The 3dσ level of BH⁵⁺ at R = 1.5 bohr

An electron in ℝ³ has H = −½Δ − 5/r_A − 1/r_B in atomic units, with A and B fixed 1.5 apart. In ξ = (r_A+r_B)/1.5 and η = (r_B−r_A)/1.5, 3dσ has axial angular momentum m = 0, no node in ξ and 2 nodes in η. We enclose the 3dσ eigenvalue E.

Bounds are rounded outwards (lower ones down, upper ones up). Gaps and percentages come from the printed numbers, unless stated otherwise.

At R = 0 the level is the 3d state of charge 6, at −2. 1sσ, 2pσ and 3dσ never cross, so at large R they end at −25/2 (n = 1 on A), −25/8 (n = 2 on A) and −25/18 (n = 3 on A), 3dσ with parabolic numbers n₁ = 0, n₂ = 2.

With E = −(8/9)p², 2r_Ar_B(H−E) splits into
X = −∂(ξ²−1)∂ + p²(ξ²−1) − 9ξ on ξ > 1 and Y = −∂(1−η²)∂ + p²(1−η²) − 6η on |η| < 1.
Let α be X's lowest eigenvalue, and β Y's third. Both grow with p, and they cancel at the p of 3dσ. So any p and λ with α ≥ λ ≥ −β prove E ≥ −(8/9)p², and the reverse inequalities prove the reverse.

For a lower bound take p = 1.64 and λ = −8.08, and put ν = 9/2p = 225/82 and x = 3.28(ξ−1). Expand in Laguerre functions, f = e^(−x/2) Σ cₖLₖ(x). X is the diagonal 6.56(k+1/2) − ν(ν−1) − 9, plus D†D with D = x d/dx + x/2 − 143/82. D†D is a sum of squares that link neighbouring k. Dropping the squares that reach k ≥ 2 can only lower X + 8.08. It leaves a diagonal tail ≥ 10.6 and this form, exact in the proof and rounded here:
−2.425c₀² + 4.135c₁² + (1.744c₀ + c₁)².
Gaussian elimination, here and below on the exact form, gives the pivots 0.616 (c₀), 0.199 (c₁). Each negative one counts an eigenvalue under λ, and with no negative pivot, α ≥ −8.08.

On series Σ (2l+1)uₗPₗ(η) of Legendre polynomials, Y − 8.08 has the form Σ [(2l+1)(l²+l−14.08)uₗ² + 6(l+1)(uₗ−uₗ₊₁)² + 2.6896(l+1)(l+2)(uₗ−uₗ₊₂)²/(2l+3)]. Dropping the squares that reach l ≥ 6 leaves a tail ≥ 27.92 and this symmetric 6×6 band matrix:
l | diagonal | to l+1 | to l+2 | pivot
0 | −6.287 | −6 | −1.793 | −6.29
1 | −15.01 | −12 | −3.228 | −9.29
2 | −3.996 | −18 | −4.611 | 7.91
3 | 36.64 | −24 | −5.977 | 11.5
4 | 111.9 | −30 | – | 17.7
5 | 211.1 | – | – | 84.1
With 2 negative pivots, β ≥ 8.08 and E ≥ −(8/9)(1.64)² ≥ −2.391.

For an upper bound keep every square, but set the coefficients with k ≥ 2 or l ≥ 6 to zero, which can only raise α and β. At p = 1.62, λ = −8.1 and ν = 25/9, X + 8.1 gives
−2.598c₀² + 3.882c₁² + (1.778c₀ + c₁)² + (0.7778c₁)²,
which is about −0.11 at (c₀, c₁) = (3, −1), so α < −8.1. Y − 8.1 gives Σ [(2l+1)(l²+l−14.1)uₗ² + 6(l+1)(uₗ−uₗ₊₁)² + 2.6244(l+1)(l+2)(uₗ−uₗ₊₂)²/(2l+3)]:
l | diagonal | to l+1 | to l+2 | pivot
0 | −6.350 | −6 | −1.750 | −6.35
1 | −15.15 | −12 | −3.149 | −9.48
2 | −4.251 | −18 | −4.499 | 7.52
3 | 36.28 | −24 | −5.832 | 9.13
4 | 118.8 | −30 | – | −1.13
5 | 255.2 | – | – | 2535
With 3 negative pivots, β < 8.1 and E < −2.332.

Keeping N Laguerre and L Legendre terms, and tuning p, gives these bounds on E. The spreads are the distances between the two bounds on α, and on β, at the true p.
N | L | α spread | β spread | lower | upper | gap/(−E) | time
0 | 0 | – | – | −18.1 | none | – | 5 ms
2 | 4 | 0.06 | 1 | −2.73 | −2.26 | 20% | 8 ms
2 | 6 | 0.06 | 0.02 | −2.377 | −2.345 | 1.4% | 7 ms
3 | 8 | 6×10⁻⁵ | 2×10⁻⁵ | −2.352112 | −2.352078 | 0.0014% | 7 ms
4 | 10 | 1×10⁻⁶ | 5×10⁻⁹ | −2.35208756 | −2.35208708 | 2.0×10⁻⁵% | 9 ms
5 | 10 | 5×10⁻⁸ | 5×10⁻⁹ | −2.352087268 | −2.352087244 | 1.0×10⁻⁶% | 10 ms
The first row, with no squares, solves 2p + 4.5/p − 20.25/p² = 9. With long cuts but one whole group of squares omitted, the bound is −6.63 without 6(1−η) (182% too low), −3.19 without D†D (36% too low) and −3.15 without p²(1−η²) (34% too low).

Uncertified, the eigenfunctions of X and Y for 3dσ have ⟨ξ⟩ = 1.562, ⟨ξ²⟩ = 2.693, ⟨η⟩ = −0.310 and ⟨η²⟩ = 0.564. So ⟨1/r_A⟩ = (4/3)(1.562 − 0.310)/(2.693 − 0.564) = 0.784, ⟨1/r_B⟩ = (4/3)(1.562 + 0.310)/(2.693 − 0.564) = 1.17. Their unrounded values give ⟨−½Δ⟩ = 2.74 and, by the virial theorem, dE/dR = −0.26.

Going through the united atom's n = 3 shell, cuts that reach a gap of 0.01% before rounding give:
level | ξ, η nodes | p | N | L | E
3sσ | 2, 0 | 1.4 | 5 | 6 | [−1.6919, −1.6918]
3pσ | 1, 1 | 1.5 | 3 | 7 | [−1.8936, −1.8934]
3pπ | 1, 0 | 1.4 | 4 | 6 | [−1.7590, −1.7588]
3dσ | 0, 2 | 1.6 | 3 | 8 | [−2.3522, −2.3520]
3dπ | 0, 1 | 1.5 | 3 | 6 | [−1.9849, −1.9846]
3dδ | 0, 0 | 1.4 | 3 | 5 | [−1.8389, −1.8388]
This proves 3dσ < 3dπ < 3pσ < 3dδ < 3pπ < 3sσ.